A sum of squares for an interacting p-wave superconductor on a star with three arms

The c are fermion operators, and n = c†c. The number of particles is free. Enclose the lowest eigenvalue E₀ of
  (a) H = −2n₁ − 2n₂ − 2n₃ − 2n₄ + 2n₁n₂ + 2n₁n₃ + 2n₁n₄ + (c₂c₁ + c₃c₁ + c₄c₁ − c†₁c₂ − c†₁c₃ − c†₁c₄ + h.c.)
  (b) H = −2n₁ − 2n₂ − 2n₃ − 2n₄ + 3n₁n₂ + 3n₁n₃ + 3n₁n₄ + (c₂c₁ + c₃c₁ + c₄c₁ − 2c†₁c₂ − 2c†₁c₃ − 2c†₁c₄ + h.c.)

Bounds are rounded outwards (lower ones down, upper ones up). Unless stated otherwise, percentages come from the rounded numbers as printed.

(a) The aim is to write the energy as a constant plus squares A†A, whose means cannot be negative. H is unchanged by complex conjugation and the site permutations (2 3 4) and (2 3). Average the ground state over the group that these generate, and write ≃ between operators that then have equal means. Then H ≃ −2n₁ − 6n₂ + 6c₂c₁ − 6c†₁c₂ + 6n₁n₂. Take
  A₁ = 2c₃ + 2c₄ − 6c†₂ − 2n₁c₃ − 2n₁c₄ + 6n₁c†₂ − 9n₂c₁
    A₁†A₁ = 36 − 36n₁ − 36n₂ + 4n₃ + 4n₄ + 117n₁n₂ − 4n₁n₃ − 4n₁n₄ + (54c₂c₁ + 12c₃c₂ + 12c₄c₂ + 4c†₃c₄ − 12n₁c₃c₂ − 12n₁c₄c₂ − 4n₁c†₃c₄ − 18n₂c†₁c₃ − 18n₂c†₁c₄ + h.c.) ≃ 36 − 36n₁ − 28n₂ + 108c₂c₁ + 8c†₂c₃ + 109n₁n₂ − 8n₁c†₂c₃ − 72n₂c†₁c₃
  A₂ = 9c†₁ + c†₂ + 8c†₃ − n₁c†₂ + 4n₁c†₃ − 6n₄c†₁
    A₂†A₂ = 146 − 2n₁ − n₂ − 64n₃ − 72n₄ + n₁n₂ − 80n₁n₃ + 72n₁n₄ − (108c†₁c₃ + 8c†₂c₃ − 8n₁c†₂c₃ − 72n₄c†₁c₃ + h.c.) ≃ 146 − 2n₁ − 137n₂ − 216c†₁c₂ − 16c†₂c₃ − 7n₁n₂ + 16n₁c†₂c₃ + 144n₂c†₁c₃
Let W = 2A₁†A₁ + A₂†A₂, and compare it with the energy term by term:
operator | coefficient in W | in 36H
c†₁c₂ | −216 | −216
c₂c₁ | 2·108 = 216 | 216
n₁n₂ | 2·109 − 7 = 211 | 216
n₁ | 2·(−36) − 2 = −74 | −72
n₂ | 2·(−28) − 137 = −193 | −216
n₂c†₁c₃ | 2·(−72) + 144 = 0 | 0
c†₂c₃ | 2·8 − 16 = 0 | 0
n₁c†₂c₃ | 2·(−8) + 16 = 0 | 0
1 | 2·36 + 146 = 218 | 0
So 36H ≃ W − 218 + 2n₁ − 23n₂ + 5n₁n₂. As ⟨W⟩ ≥ 0 and products of n's have means in [0, 1] and the other terms in [−½, ½], E₀ ≥ (−218 − 23)/36 = −241/36 ≥ −6.6945.

For an upper bound, take the state (unnormalized; a ket lists its sites' occupations, and its own creation operators stand in the order of those sites):
  |1110⟩ − |1101⟩ + |1011⟩ + 5|0111⟩ on sites 1, 2, 3 and 4, with ⟨c†₁c₂⟩ = ⟨c†₁c₃⟩ = ⟨c†₁c₄⟩ = 5/28, ⟨c₂c₁⟩ = ⟨c₃c₁⟩ = ⟨c₄c₁⟩ = 0, ⟨n₁n₂⟩ = ⟨n₁n₃⟩ = ⟨n₁n₄⟩ = 1/14, ⟨n₁⟩ = 3/28, ⟨n₂⟩ = ⟨n₃⟩ = ⟨n₄⟩ = 27/28
This gives −6·(5/28) = −15/14 from the hopping, 0 from the pairing, 6·(1/14) = 3/7 from the interaction and −2·(3/28) − 6·(27/28) = −6 from the site terms. So ⟨H⟩ = −93/14 ≤ −6.6428.

Hence −6.6945 ≤ E₀ ≤ −6.6428, a gap of 4.8% of the energy that the trial state gains by hopping and pairing (1.071). Numerically (uncertified) E₀ ≈ −6.6458, so the lower bound has 94% of the slack. Of the unrounded lower bound's slack in the ground state, in shares rounded to add up, the squares in turn hold 1%, 9%, and the leftover terms 90%.

(b) Average as before. Then H ≃ −2n₁ − 6n₂ + 6c₂c₁ − 12c†₁c₂ + 9n₁n₂. Take
  A₁ = 10c†₁ + 4c†₂ + 9c†₃ − 4n₁c†₂ − 7n₄c†₁
    A₁†A₁ = 197 − 116n₁ − 16n₂ − 81n₃ − 91n₄ + 16n₁n₂ + 91n₁n₄ − (90c†₁c₃ + 36c†₂c₃ − 36n₁c†₂c₃ − 63n₄c†₁c₃ + h.c.) ≃ 197 − 116n₁ − 188n₂ − 180c†₁c₂ − 72c†₂c₃ + 107n₁n₂ + 72n₁c†₂c₃ + 126n₂c†₁c₃
  A₂ = 12n₁ − 6c†₁c₂ − 6c†₁c₃ − 3c†₁c₄ + 8c†₁c†₄ + 10n₁n₄
    A₂†A₂ = 64 + 80n₁ + 36n₂ + 36n₃ − 55n₄ − 36n₁n₂ − 36n₁n₃ + 395n₁n₄ + (176c₄c₁ − 48c₄c₂ − 48c₄c₃ − 72c†₁c₂ − 72c†₁c₃ − 36c†₁c₄ + 36c†₂c₃ + 18c†₂c₄ + 18c†₃c₄ + 48n₁c₄c₂ + 48n₁c₄c₃ − 36n₁c†₂c₃ − 18n₁c†₂c₄ − 18n₁c†₃c₄ − 60n₄c†₁c₂ − 60n₄c†₁c₃ + h.c.) ≃ 64 + 80n₁ + 17n₂ + 352c₂c₁ − 360c†₁c₂ + 144c†₂c₃ + 323n₁n₂ − 144n₁c†₂c₃ − 240n₂c†₁c₃
Let W = 2A₁†A₁ + A₂†A₂:
operator | in W | in 60H
c†₁c₂ | 2·(−180) − 360 = −720 | −720
c₂c₁ | 352 | 360
n₁n₂ | 2·107 + 323 = 537 | 540
n₁ | 2·(−116) + 80 = −152 | −120
n₂ | 2·(−188) + 17 = −359 | −360
c†₂c₃ | 2·(−72) + 144 = 0 | 0
n₁c†₂c₃ | 2·72 − 144 = 0 | 0
n₂c†₁c₃ | 2·126 − 240 = 12 | 0
1 | 2·197 + 64 = 458 | 0
So 60H ≃ W − 458 + 32n₁ − n₂ + 8c₂c₁ + 3n₁n₂ − 12n₂c†₁c₃. Thus E₀ ≥ (−458 − 1 − 4 − 6)/60 = −469/60 ≥ −7.8167.

For an upper bound, take the state:
  |1110⟩ − |1101⟩ + |1011⟩ + 4|0111⟩ on sites 1, 2, 3 and 4, with ⟨c†₁c₂⟩ = ⟨c†₁c₃⟩ = ⟨c†₁c₄⟩ = 4/19, ⟨c₂c₁⟩ = ⟨c₃c₁⟩ = ⟨c₄c₁⟩ = 0, ⟨n₁n₂⟩ = ⟨n₁n₃⟩ = ⟨n₁n₄⟩ = 2/19, ⟨n₁⟩ = 3/19, ⟨n₂⟩ = ⟨n₃⟩ = ⟨n₄⟩ = 18/19
This gives −12·(4/19) = −48/19 from the hopping, 0 from the pairing, 9·(2/19) = 18/19 from the interaction and −2·(3/19) − 6·(18/19) = −6 from the site terms. So ⟨H⟩ = −144/19 ≤ −7.5789.

Hence −7.8167 ≤ E₀ ≤ −7.5789, a gap of 9.4% of the energy that the trial state gains by hopping and pairing (2.526). Numerically E₀ ≈ −7.5826, so the lower bound has 98% of the slack. The squares hold 4%, 1%, and the leftover terms 95%.